A ground-state bootstrap for a spin-½ chain with XIZ, XXX, XZ and Z terms

Each site n ∈ ℤ has a spin ½, with Pauli matrices Xₙ, Yₙ, Zₙ, and

H = Σₙ [−XₙZₙ₊₂ + 2 (XₙXₙ₊₁Xₙ₊₂ + Zₙ) + XₙZₙ₊₁].

Without a trial state, bound ⟨XₙXₙ₊₁Xₙ₊₂⟩ and the energy per site, e, in every translation-invariant ground state.

Bounds are rounded outwards (lower ones down, upper ones up). Widths and percentages come from the printed bounds.

A ground state is stationary and no local operator A can lower its energy, so ⟨[H, A]⟩ = 0 and ⟨A†[H, A]⟩ ≥ 0. Here

[H, Xₙ] = 2i(2Yₙ + Xₙ₋₁Yₙ − Xₙ₋₂Yₙ),
[H, Yₙ] = 2i(−2Xₙ − Xₙ₋₁Xₙ + ZₙZₙ₊₁ + Xₙ₋₂Xₙ − ZₙZₙ₊₂ + 2Xₙ₋₂Xₙ₋₁Zₙ + 2Xₙ₋₁ZₙXₙ₊₁ + 2ZₙXₙ₊₁Xₙ₊₂),
[H, Zₙ] = 2i(−YₙZₙ₊₁ + YₙZₙ₊₂ − 2Xₙ₋₂Xₙ₋₁Yₙ − 2Xₙ₋₁YₙXₙ₊₁ − 2YₙXₙ₊₁Xₙ₊₂).

A semidefinite program over locally translation-invariant density matrices on four spins gives only ⟨XₙXₙ₊₁Xₙ₊₂⟩ ≥ −1. Each line adds one equation, or the real part of one inequality, rescaled and with its strings translated to the origin. It was picked for its gain and brevity, from up to 12 violated ones tried at that step. Its value at the previous optimum and the program's new bound follow. Any last steps that gained almost nothing are left out.
- A = 3X₁ − iY₁: ⟨20Z₁ + 11X₁Z₂ − 11X₁Z₃ + 6X₁X₂X₃⟩ ≤ −12 (was −6.00), and now ⟨XₙXₙ₊₁Xₙ₊₂⟩ ≥ −0.913.
- A = Y₁X₂: ⟨2X₁X₂ − 2X₁Z₂ − 2Y₁Y₂ − 2Z₁X₃ + X₁X₂X₃ + X₁Y₂Y₃ + Z₁X₂Z₃ − X₁X₃X₄ − 2X₁X₂Z₃X₄⟩ = 0 (was −0.76), and now ⟨XₙXₙ₊₁Xₙ₊₂⟩ ≥ −0.902.
- A = X₁Y₂: ⟨X₁ + 2X₁X₂ − 2Y₁Y₂ − 2Z₁X₂ − 2X₁Z₃ − X₁X₂X₃ − X₁Y₂Y₃ − X₁Z₂Z₃ + X₁Z₂Z₄ + X₁Y₃Y₄ − 2X₁Z₂X₃X₄⟩ = 0 (was 0.52), and now ⟨XₙXₙ₊₁Xₙ₊₂⟩ ≥ −0.894.

Starting afresh from ⟨XₙXₙ₊₁Xₙ₊₂⟩ ≤ 1:
- A = X₁ − 2iY₁: ⟨10Z₁ + 9X₁Z₂ − 9X₁Z₃ + 24X₁X₂X₃⟩ ≤ −8 (was 24.00), and now ⟨XₙXₙ₊₁Xₙ₊₂⟩ ≤ 0.158.
- A = X₁ − iY₁: ⟨4Z₁ + 3X₁Z₂ − 3X₁Z₃ + 6X₁X₂X₃⟩ ≤ −4 (was −3.15), and now ⟨XₙXₙ₊₁Xₙ₊₂⟩ ≤ 0.031.
- A = Y₁Z₂: ⟨Z₁ − 2X₁Z₂ − X₁X₂Z₃ − Y₁Y₂Z₃ − Z₁Z₂Z₃ + Y₁Y₂Z₄ + X₁X₃Z₄ + 2X₁X₂Z₃Z₄ − 2Y₁Y₂X₃X₄⟩ = 0 (was 1.25), and now ⟨XₙXₙ₊₁Xₙ₊₂⟩ ≤ 0.007.

Starting afresh from e ≤ 2.603:
- A = Y₁X₂ − 2iY₁Y₂: ⟨4X₁ − 20Z₁ − 9X₁Z₂ − 8Z₁Z₂ + 19X₁Z₃ − 22X₁X₂X₃ + 4X₁Z₃Z₄ − 8X₁X₂X₃Z₄⟩ ≥ 8 (was −36.72), and now e ≤ 0.345.
- A = 2X₁ − iY₁: ⟨5Z₁ + 3X₁Z₂ − 3X₁Z₃ + 3X₁X₂X₃⟩ ≤ −4 (was 0.42), and now e ≤ −1.288.
- A = X₁ − iY₁: ⟨4Z₁ + 3X₁Z₂ − 3X₁Z₃ + 6X₁X₂X₃⟩ ≤ −4 (was −3.32), and now e ≤ −1.372.

The state may be averaged over complex conjugation and over the Pauli strings that commute with H, which settles many equations. With the remaining ones that fit the window (for single strings A within it), and the inequalities of all A on k adjacent spins, the bounds are as follows. Widths are those of e, relative to the estimate |e| ≈ 2.52255 from the trial state below.

spins | k | equations | ⟨XₙXₙ₊₁Xₙ₊₂⟩ | e | width / |e| | time
3 | 1 | 1 | −0.949 to 0.015 | −2.829 to −1.538 | 51% | 0.05 s
4 | 2 | 5 | −0.807 to 0.001 | −2.584 to −1.773 | 32% | 0.1 s
5 | 3 | 22 | −0.782 to −0.199 | −2.562 to −2.057 | 20% | 2 s
6 | 3 | 92 | −0.770 to −0.242 | −2.562 to −2.074 | 19% | 24 s

A matrix-product state of bond dimension 32 has ⟨XₙXₙ₊₁Xₙ₊₂⟩ = −0.7553 and proves e ≤ −2.52255. On five spins:

conditions | ⟨XₙXₙ₊₁Xₙ₊₂⟩
equations only | −0.833 to 0.835
equations, k = 1 | −0.833 to −0.062
equations, k = 2 | −0.794 to −0.108
equations, k = 3 | −0.782 to −0.199
e ≤ −2.52255 only | −0.839 to −0.508
equations, k = 3, e ≤ −2.52255 | −0.781 to −0.559

The interval from commutators, of width 0.583, is 1.8 times wider than the one from the trial energy, of width 0.331. On five spins positivity alone gives e ≥ −2.562, and commutators add nothing to these digits. Without a trial state, the best bounds are −0.770 ≤ ⟨XₙXₙ₊₁Xₙ₊₂⟩ ≤ −0.242 and −2.562 ≤ e ≤ −2.074. They come from the first table's row for six spins. The programs' certificates are not printed.